Choosing moments to bound the energy of a seven-site cluster with 11 bonds in the Hubbard model

The seven sites have one orbital each, and the 11 bonds are 1–2–…–7, 1–4, 2–4, 2–5, 2–7 and 4–7. The Hamiltonian is H = −t Σ hᵢⱼ + U Σ nᵢ↑nᵢ↓, where hᵢⱼ = Σσ (c†ᵢσ cⱼσ + h.c.) hops along a bond. Here t = −1 and U = 8, so energies are in units of |t|.

E₀ is the lowest energy of this finite lattice model with eight electrons. Which of 11 families of constraints raise a lower bound on it most cheaply?

Bounds are rounded outwards (lower ones down, upper ones up). Unless stated otherwise, gaps and percentages come from the printed numbers.

The one-electron levels are −2.640, −1, −0.865, 0 (twice), 1 and 3.505, so eight free electrons leave an open shell, with two in the two orbitals at 0, at a total of −9.01. With the interaction, the best determinant found, with Sᶻ = 1, gives E₀ ≤ 3.8903, and a Lanczos vector of spin 1 over 1225 determinants gives E₀ ≤ 3.0471. Their difference, 0.8432, serves as the correlation energy.

A ground state makes the matrix ⟨A†B⟩ positive semidefinite for A, B in any list of operators, and has ⟨A†(Σnᵢ − 8)⟩ = 0, so the least ⟨H⟩ under these conditions is a lower bound. The first list has 1, cᵢσ, nᵢ, nᵢ↑nᵢ↓, cᵢ↑cᵢ↓, the spins Sᵢ and their adjoints. Averaging over spin rotations and the eight permutations of the sites that preserve H leaves 68 unknown moments, and the bound is −1.0088. No state has the optimal moments found. They make site 6 empty, single and double with probabilities p₀ = 0.000, p₁ = 1.000 and p₂ = 0.000, for which Cauchy–Schwarz limits √(⟨h₅₆⟩² + ⟨h₆₇⟩²) to √(8p₁)(√p₀ + √p₂) = 0.00, yet they have √(1.225² + 1.225²) = 1.73.

At site 5 the equations of motion are
  [c₅↑, H] = c₂↑ + c₄↑ + c₆↑ + 8n₅↓c₅↑,
  [n₅↓c₅↑, H] = 8n₅↓c₅↑ + (n₅↓c₂↑ − S⁻₅c₂↓ + c†₂↓c₅↑c₅↓) + (n₅↓c₄↑ − S⁻₅c₄↓ + c†₄↓c₅↑c₅↓) + (n₅↓c₆↑ − S⁻₅c₆↓ + c†₆↓c₅↑c₅↓).
They suggest some of these 11 candidates, each taken together with adjoints, spin-rotated images and i ↔ j:
- Hubbard operators: nᵢ↓cᵢ↑ on the 7 sites
- hops: Σσ c†ᵢσ cⱼσ on the 11 bonds
- singlet pairs: cᵢ↑cⱼ↓ − cᵢ↓cⱼ↑ on the 11 bonds
- spin-dressed electrons: Sᶻᵢcⱼ↑ + S⁻ᵢcⱼ↓ on the 11 bonds
- charge-dressed electrons: nᵢcⱼ↑ on the 11 bonds
- pair-dressed holes: c†ⱼ↓cᵢ↑cᵢ↓ on the 11 bonds
- spin-3/2 operators: S⁺ᵢcⱼ↓ on the 11 bonds
- spin-dressed Hubbard operators: Sᶻᵢ(nⱼ↓ − ½)cⱼ↑ + S⁻ᵢ(nⱼ↑ − ½)cⱼ↓ on the 11 bonds
- distant pairs: cᵢσ cₖσ′ on the 8 pairs i, k two bonds apart
- two-site density matrices: ρ ⪰ 0 on the 11 bonds
- four-site density matrices: ρ ⪰ 0 on the 26 connected sets of four

Each round tries every candidate left. The table gives the share of the remaining gap that it closes, and in brackets the moments that it adds. Of those that close at least 2% and a third of the round's largest share, the best per added moment is kept. A row ends when its family is kept. We stop after six rounds. Figures for sets whose bounds aren't printed use unrounded values.

candidate | round 1 | round 2 | round 3 | round 4 | round 5 | round 6
Hubbard operators | 72% (24) | 62% (13)
hops | 24% (64) | 10% (57) | 1% (57) | 0.1% (49) | 5% (49) | 8% (41)
singlet pairs | 28% (36) | 12% (29) | 0% (29) | 0% (29) | 0% (29) | 4% (50)
spin-dressed electrons | 0% (83) | 19% (72) | 59% (91)
charge-dressed electrons | 23% (81) | 13% (70) | 11% (89) | 11% (121) | 18% (168) | 20% (168)
pair-dressed holes | 35% (75) | 18% (68) | 5% (93) | 8% (117) | 9% (164) | 11% (156)
spin-3/2 operators | 0% (75) | 7% (67) | 4% (67) | 21% (12) | 16% (12) | 0% (12)
spin-dressed Hubbard operators | 0% (97) | 9% (86) | 21% (91) | 51% (113)
distant pairs | <0.1% (36) | 6% (36) | 4% (30) | 29% (30) | 37% (30)
two-site density matrices | 34% (11)
four-site density matrices | 85% (3264) | 77% (3253) | 81% (3240) | 89% (3149) | 87% (3036) | 79% (3011)

round | added | moments | largest block | seconds for the kept set | E₀ ≥ | gap/correlation energy
1 | two-site density matrices | 79 | 8 | 0.07 | 0.3834 | 316%
2 | Hubbard operators | 92 | 8 | 0.05 | 2.0360 | 120%
3 | spin-dressed electrons | 183 | 15 | 0.07 | 2.6333 | 49%
4 | spin-dressed Hubbard operators | 296 | 22 | 0.2 | 2.8429 | 24%
5 | distant pairs | 326 | 22 | 0.2 | 2.9181 | 15%
6 | four-site density matrices | 3337 | 22 | 22 | 3.0203 | 3.2%

The spin-dressed electrons work together with the two-site density matrices: they raise the bound by under 0.001 in round 1, but by 0.516 in round 2. Once the Hubbard operators are in, the gain from pair-dressed holes falls from 0.470 to 0.053. Leaving one family out of the final set multiplies its gap by 1.00 (two-site density matrices), 3.6 (Hubbard operators), 2.4 (spin-dressed electrons), 1.71 (spin-dressed Hubbard operators), 1.00 (distant pairs) and 4.8 (four-site density matrices).

Here are some uncertified moments of the optima found, beside the symmetry-averaged trial state's. Some spin correlations are left out.

moment | round 1 | round 2 | round 6 | trial state
⟨n₁⟩ | 1.102 | 1.069 | 1.093 | 1.093
⟨n₂⟩ | 1.342 | 1.325 | 1.332 | 1.335
⟨n₅⟩ | 1.050 | 1.083 | 1.061 | 1.060
⟨n₆⟩ | 1.012 | 1.045 | 1.027 | 1.022
⟨n₁↑n₁↓⟩ | 0.108 | 0.087 | 0.114 | 0.114
⟨n₂↑n₂↓⟩ | 0.354 | 0.356 | 0.363 | 0.366
⟨n₅↑n₅↓⟩ | 0.071 | 0.110 | 0.095 | 0.093
⟨n₆↑n₆↓⟩ | 0.059 | 0.073 | 0.055 | 0.050
⟨h₁₂⟩ | −0.706 | −0.652 | −0.590 | −0.588
⟨h₂₄⟩ | −0.986 | −1.006 | −1.118 | −1.128
⟨h₂₅⟩ | −0.692 | −0.563 | −0.484 | −0.481
⟨h₅₆⟩ | −1.013 | −0.761 | −0.578 | −0.562
⟨S₁·S₂⟩ | – | – | −0.115 | −0.113
⟨S₂·S₄⟩ | – | – | −0.234 | −0.237
⟨S₂·S₅⟩ | – | – | −0.085 | −0.083
⟨S₅·S₆⟩ | – | – | −0.362 | −0.366

The mean occupations per one-electron orbital, each rounded on its own, are:

level | round 1 | round 2 | round 6 | trial state
−2.640 | 1.963 | 1.986 | 1.834 | 1.829
−1.000 | 1.835 | 1.828 | 1.891 | 1.899
−0.865 | 1.973 | 1.514 | 1.444 | 1.425
0.000 | 1.082 | 1.019 | 1.000 | 1.000
1.000 | 0.042 | 0.491 | 0.598 | 0.613
3.505 | 0.023 | 0.143 | 0.233 | 0.234

With the multipliers checked in interval arithmetic, the families kept give 3.0203 ≤ E₀ ≤ 3.0471. For other values of U, here is the bracket with the first list and Hubbard operators, and the share of it that one more family closes. Families that would need 1800 moments or more in the original model are left out.

U | −8 | −2 | 1 | 2 | 4 | 16
E₀ ≤ | −35.041 | −14.609 | −7.024 | −5.236 | −2.130 | 11.969
E₀ ≥ | −35.961 | −15.043 | −7.266 | −5.702 | −2.961 | 10.725
hops | 0% | 0% | 0% | 0% | 1% | 0.5%
singlet pairs | 0% | 0% | 0% | 0% | 0.4% | 1%
spin-dressed electrons | 14% | 15% | 65% | 66% | 66% | 62%
charge-dressed electrons | 47% | 24% | 10% | 14% | 19% | 20%
pair-dressed holes | 22% | 15% | 5% | 5% | 5% | 2%
spin-3/2 operators | 0% | 0% | 0% | 0% | 0% | 0%
spin-dressed Hubbard operators | 10% | 8% | 6% | 9% | 13% | 30%
distant pairs | 0% | 0% | 0% | 0% | 0% | 0%
two-site density matrices | 7% | 0.5% | 0.3% | 1% | 6% | 19%